Local energies of the spin-1 Heisenberg bond-alternating chain with rhombic anisotropy

Each cell n ∈ ℤ has spins aₙ and bₙ of length 1 (ħ = 1), and

H = Σₙ [aₙ·bₙ + 1.5 bₙ·aₙ₊₁ − 0.1 [(aˣₙ)² − (aʸₙ)² + (bˣₙ)² − (bʸₙ)²]].

Bound the ground-state energy per cell, e, by Barta's inequality with Jastrow functions.

Bounds are rounded outwards (lower ones down, upper ones and ⟨H⟩ up), but a fraction's decimal after ≈ is rounded to the nearest. Gaps come from the printed bounds.

Turning every aₙ by π about z leaves no positive off-diagonal element. The ground state is then nonnegative, so for any ψ > 0, e is an average of the local energy Hψ/ψ per cell over configurations, and at least its minimum. For spins of length s and z component m, put ψ = φ Π √binomial(2s, s + m). A step from m to m ± 1 then contributes s ∓ m in place of a square root. A pattern lists the sites in the order a₁, b₁, a₂, … and repeats. In patterns, +, 0 and − are m = 1, 0 and −1.

For φ = 1 the local energy is 2.3 on ++, −2.6 on +0, −7.7 on +−, −2.5 on 00, −5.15 on +0+− and −4.1 on +00−, and a search of all patterns finds nothing lower than −7.7.

For φ = Πₙ u^((aᶻₙ)² + (bᶻₙ)²), lowering aᶻₙ and raising bᶻₙ multiplies φ by u^(−2aᶻₙ + 2bᶻₙ + 2); lowering bᶻₙ and raising aᶻₙ₊₁, by u^(−2bᶻₙ + 2aᶻₙ₊₁ + 2); lowering aᶻₙ twice, by 1; lowering bᶻₙ twice, by 1 (with the values before the move).

pattern | local energy | at u = 7/5
++ | 2.3 | 2.3000
+0 | −2.6 | −2.6000
+− | −2.7 − 5u⁻² | −5.2510
00 | −2.5u² | −4.9000
+00− | −1.85 − 1.5u⁻² − 0.75u² | −4.0853

Each piece of the local energy depends on at most two consecutive spins, so a configuration is a path through overlapping words, and the lowest is a cycle. The table shows a few, including the lowest from a search of them all, the pattern +−, so e ≥ −2573/490 ≈ −5.2510.

For φ = Πₙ u^(aᶻₙbᶻₙ) v^(bᶻₙaᶻₙ₊₁), lowering aᶻₙ and raising bᶻₙ multiplies φ by u^(aᶻₙ − bᶻₙ − 1) v^(−bᶻₙ₋₁ + aᶻₙ₊₁); lowering bᶻₙ and raising aᶻₙ₊₁, by u^(−aᶻₙ + bᶻₙ₊₁) v^(bᶻₙ − aᶻₙ₊₁ − 1); lowering aᶻₙ twice, by u^(−2bᶻₙ) v^(−2bᶻₙ₋₁); lowering bᶻₙ twice, by u^(−2aᶻₙ) v^(−2aᶻₙ₊₁).

pattern | local energy | at u = 11/15, v = 3/5
++ | 2.5 − 0.2u⁻²v⁻² | 1.4669
+0 | −0.1 − v − 1.5u | −1.8000
+− | −2.5 − 2uv² − 3u²v − 0.2u²v² | −4.03472
00 | −u⁻¹ − 1.5v⁻¹ | −3.8636
++−− | −0.5 − 3u⁻²v − 0.2u⁻²v² | −3.9810
+−−+ | 0.5 − 2uv⁻² − 0.2u²v⁻² | −3.8728

With words of four spins, the search finds no cycle below the pattern +−, so e ≥ −4.03472.

A matrix-product state of bond dimension 32 gives e ≤ −3.547. Each row below optimizes one factor for every product of z components of its type and of even degree. Distances count places in the order above. The factors printed above were simplified, so a row of the same type can do better. A gap is the distance to −3.547 as a fraction of |e| ≈ 3.547.

products | factors | e ≥ | gap | some lowest patterns | ⟨H⟩ in ψ | time
one site | 2 | −5.135 | 45% | +−, 00, −+ | −2.336 | 0.01 s
pairs, distance ≤ 1 | 4 | −3.959 | 12% | +−, 00, −+ | −3.321 | 0.04 s
pairs, distance ≤ 2 | 6 | −3.950 | 11% | +−, 00, −+ | −3.372 | 0.03 s
pairs, distance ≤ 3 | 8 | −3.815 | 7.6% | ++, +−, 00 | −3.421 | 0.1 s
degree ≤ 4, distance ≤ 1 | 6 | −3.919 | 10% | +−, 00, −+ | −3.320 | 0.03 s
degree ≤ 4, distance ≤ 2 | 16 | −3.826 | 7.9% | +−, 00, −+ | −3.403 | 0.07 s

So local energies and that state give −3.815 ≤ e ≤ −3.547. The lower bound comes from the optimized factors of the row “pairs, distance ≤ 3”, by a separate certificate that is not printed. For comparison, locally translation-invariant density matrices on five spins give e ≥ −3.646 (0.4 s), a gap of 0.099, which is 2.7 times narrower than the 0.268 of local energies. Altogether, with those density matrices, −3.646 ≤ e ≤ −3.547.